Delsarte–Yudin bounds for 99 particles on the sphere S² with the Yukawa repulsion exp(−4r)/r

N = 99 classical particles lie on the unit sphere in ℝ³, and r is the chord between two. The energy E sums exp(−4r)/r over all 4851 pairs, and E₀ is its minimum.

Bounds are rounded outwards (lower ones down, upper ones up). Gaps come from the printed bounds, and shares of the gap are rounded so that they add up.

Write exp(−4r)/r as f(t), with t = x·y = 1 − r²/2. The zonal polynomials of S² are P₁ = t, P₂ = (3t² − 1)/2, P₃ = (5t³ − 3t)/2, P₄ = (35t⁴ − 30t² + 3)/8, P₅ = (63t⁵ − 70t³ + 15t)/8, P₆ = (231t⁶ − 315t⁴ + 105t² − 5)/16, P₇ = (429t⁷ − 693t⁵ + 315t³ − 35t)/16, … By the addition theorem, each structure factor S_k = 1 + (2/99) Σ_pairs P_k(t) is a sum of squares. For h = Σ c_k P_k,
E = 4900.5 c₀ − 49.5 h(1) + Σ_pairs (f − h) + 49.5 Σ_(k≥1) c_k S_k,
so E₀ ≥ 4900.5 c₀ − 49.5 h(1) if h ≤ f and c₁, c₂, … ≥ 0.

Where should h touch f? The uniform moments are ⟨t^j⟩ = 0, 1/3, 0, 1/5, 0, 1/7, 0, 1/9, 0, … If S₁ to S_m vanished, a particle's 98 partners would have Σ t^j = 99⟨t^j⟩ − 1 = −1, 32, −1, 94/5, −1, 92/7, −1, 10, −1, … up to j = m. Rule m, the Gauss or Radau quadrature for these sums, puts w partners at each root t of a polynomial. As f's derivatives are nonnegative, its Hermite interpolant there is an h ≤ f. Each has c_k ≥ 0, and proves E₀ ≥ 49.5 Σ w f. The last column is the rule's own 1 + Σ w P_(m+1)(t), which no real configuration can make negative. The table skips some m, and its entries are calculated from the unrounded t and w.
m | polynomial | t (w) | f(t) | lower bound | S_(m+1)
1 | 98t + 1 | −0.010 (98) | 0.002388 | 11 | −48
2 | (t + 1)(97t − 31) | −1 (24.49), 0.320 (73.51) | 0.0001677, 0.008065 | 29 | −53
3 | 95t² + 2t − 31 | −0.582 (48.97), 0.561 (49.03) | 0.0004571, 0.02512 | 62 | −36
4 | (t + 1)(155t² − 58t − 31) | −1 (10.88), −0.298 (50.18), 0.672 (36.94) | 0.0001677, 0.0009869, 0.04833 | 90 | −39
6 | (t + 1)(1015t³ − 395t² − 435t + 79) | −1 (6.11), −0.580 (32.17), 0.167 (37.99), 0.802 (21.73) | 0.0001677, 0.0004589, 0.004438, 0.1287 | 147.5 | −31
7 | 2905t⁴ + 140t³ − 2430t² − 60t + 237 | −0.863 (17), −0.348 (31.88), 0.323 (31.9), 0.840 (17.22) | 0.0002297, 0.0008550, 0.008193, 0.1832 | 170.6 | −26
12 | degree 7 | −1 (1.98), −0.857 (11.61), −0.547 (18.49), −0.134 (21.71), 0.301 (20.66), 0.673 (15.6), 0.913 (7.95) | 0.0001677, 0.0002331, 0.0004995, 0.001605, 0.007462, 0.04867, 0.4526 | 225.67 | −19
16 | degree 9 | −1 (1.16), −0.915 (6.93), …, 0.507 (14.07), 0.757 (10.54), 0.926 (6.08) | 0.0001677, 0.0002034, …, 0.01895, 0.08846, 0.5609 | 234.32 | −7.2
17 | degree 9 | −0.971 (3.61), −0.853 (8.06), …, 0.522 (13.35), 0.762 (10.19), 0.927 (6.01) | 0.0001789, 0.0002353, …, 0.02047, 0.09156, 0.5654 | 234.54 | 1.1
At m = 18, the rule has a root outside (−1, 1). Rule 17 has S₁₉ = 21, S₂₀ = 0.50, S₂₁ = −8.4, S₂₂ = 1.5, S₂₃ = −1.6.

For an explicit h of degree 6, round the nodes to −1, −0.6, −0.6, 0.2, 0.2, 0.8, 0.8 (doubled where h is tangent). Calculated unrounded and shown to 4 decimals, f's divided differences are
order 0: 0.0002, 0.0004, 0.0004, 0.005, 0.005, 0.126, 0.126
order 1: 0.0007, 0.0011, 0.0057, 0.019, 0.2016, 1.1117
order 2: 0.0011, 0.0058, 0.0166, 0.3043, 1.5168
order 3: 0.0039, 0.0135, 0.2055, 2.0208
order 4: 0.008, 0.1371, 1.2966
order 5: 0.0717, 0.8282
order 6: 0.4203
h = 0.0002 + 0.0007(t + 1) + 0.0011(t + 1)(t + 0.6) + 0.0039(t + 1)(t + 0.6)² + 0.008(t + 1)(t + 0.6)²(t − 0.2) + 0.0717(t + 1)(t + 0.6)²(t − 0.2)² + 0.4203(t + 1)(t + 0.6)²(t − 0.2)²(t − 0.8)
= −0.0015 + 0.0365t + 0.0309t² − 0.2445t³ − 0.1655t⁴ + 0.492t⁵ + 0.4203t⁶
= 0.0358 + 0.1007 P₁ + 0.1262 P₂ + 0.1209 P₃ + 0.0932 P₄ + 0.0625 P₅ + 0.0291 P₆.
Here f − h = (t + 1)(t + 0.6)²(t − 0.2)²(t − 0.8)² f⁽⁷⁾(ξ)/5040 ≥ 0, h(1) = 0.568 and E₀ ≥ 147.

Rule 17 violates S₂₁ ≥ 0. Linear programs go further, with h ≤ f proved in interval arithmetic.
degree | k > 17 held at S_k ≈ 0 | nearest shells t (w) with w ≥ 0.01, uncertified | lower bound | next S_k ≤ −0.002 (k ≤ 44) | seconds
21 | 21 | 0.526 (13.1), 0.763 (10.12), 0.927 (6) | 234.57 | S₂₂ = −5.9 | 0.1
22 | 20, 21, 22 | 0.528 (12.89), 0.763 (10.07), 0.927 (5.99) | 234.593 | S₂₃ = −10 | 0.1
23 | 20, 21, 22, 23 | 0.538 (11.92), 0.764 (9.92), 0.927 (5.98) | 234.634 | S₂₄ = −8.2 | 0.2
24 | 20, 21, 22, 23, 24 | 0.554 (10.12), 0.766 (9.75), 0.927 (5.96) | 234.669 | S₂₅ = −11 | 0.1
44 | 20, 21, 22, 23, 24, 25, 26, 27, 28, 29, 30, 31, 34, 35, 36, 39, 40, 41, 42, 43, 44 | 0.722 (5.56), 0.789 (5.43), 0.928 (5.84) | 234.858 | – | 0.3

The best of 1000 numerical descents has, numerically, the point group C2, 50 kinds of site and the Delaunay coordinations 5 (×12), 6 (×87), with t from −1 to 0.938. Its verified energy gives 234.858 ≤ E₀ ≤ 235.593. Relative to the upper bound, the gap is 95% at degree 1, 88% at 2, 74% at 3, 62% at 4, 37% at 6, 28% at 7, 4.2% at 12, 0.54% at 16, 0.45% at 17, 0.43% at 21, 0.42% at 22, 0.41% at 23, 0.39% at 24 and 0.31% at 44.

Of the remaining gap of 0.735, Σ (f − h) supplies 43.7% (all shares are uncertified, and from unrounded values). Here the trial's pairs are assigned to the relaxed optimum's nearest shell in t, for the first 7 of 20:
r | partners, relaxed | partners, trial | share of gap
0.380 | 5.84 | 5.96 | 40.8%
0.649 | 5.43 | 5.43 | 2.2%
0.746 | 5.56 | 5.76 | 0.5%
0.967 | 9.73 | 9.78 | 0.2%
1.082 | 5.05 | 5.27 | under 0.1%
1.228 | 4.76 | 4.53 | under 0.1%
1.275 | 8.02 | 8.18 | under 0.1%
The S_k supply 56.3%, with 27.2% from those that the next table leaves out. Forbidding P_k at degree 44 adds the last column to the relative gap. A 0 means zero within the solvers' tolerance.
k | c_k | relaxed S_k | trial S_k | share of gap | loss
1 | 0.195 | 0 | 5.5×10⁻⁹ | under 0.1% | 99%
2 | 0.271 | 0 | 4.3×10⁻⁵ | 0.1% | 91%
14 | 0.0176 | 0 | 0.065 | 7.8% | 1.8%
15 | 0.00911 | 0 | 0.054 | 3.3% | 0.96%
16 | 0.00385 | 0 | 0.052 | 1.3% | 0.34%
17 | 0.00106 | 0 | 1.3 | 9.0% | 0.063%
18 | 0 | 8.5 | 8.3 | 0% | 0
19 | 0 | 7.2 | 4.2 | 0% | 0
20 | 0.000516 | 0 | 0.45 | 1.6% | 0.029%
22 | 0.00166 | 0 | 0.53 | 6.0% | 0.066%

No slack term can exceed the gap, so a ground state has every r ≥ 0.19 (by interval bounds on the last f − h; the trial's least is 0.352) and S₁ ≤ 0.735/(49.5c₁) ≤ 0.077, or |Σx| ≤ 2.8.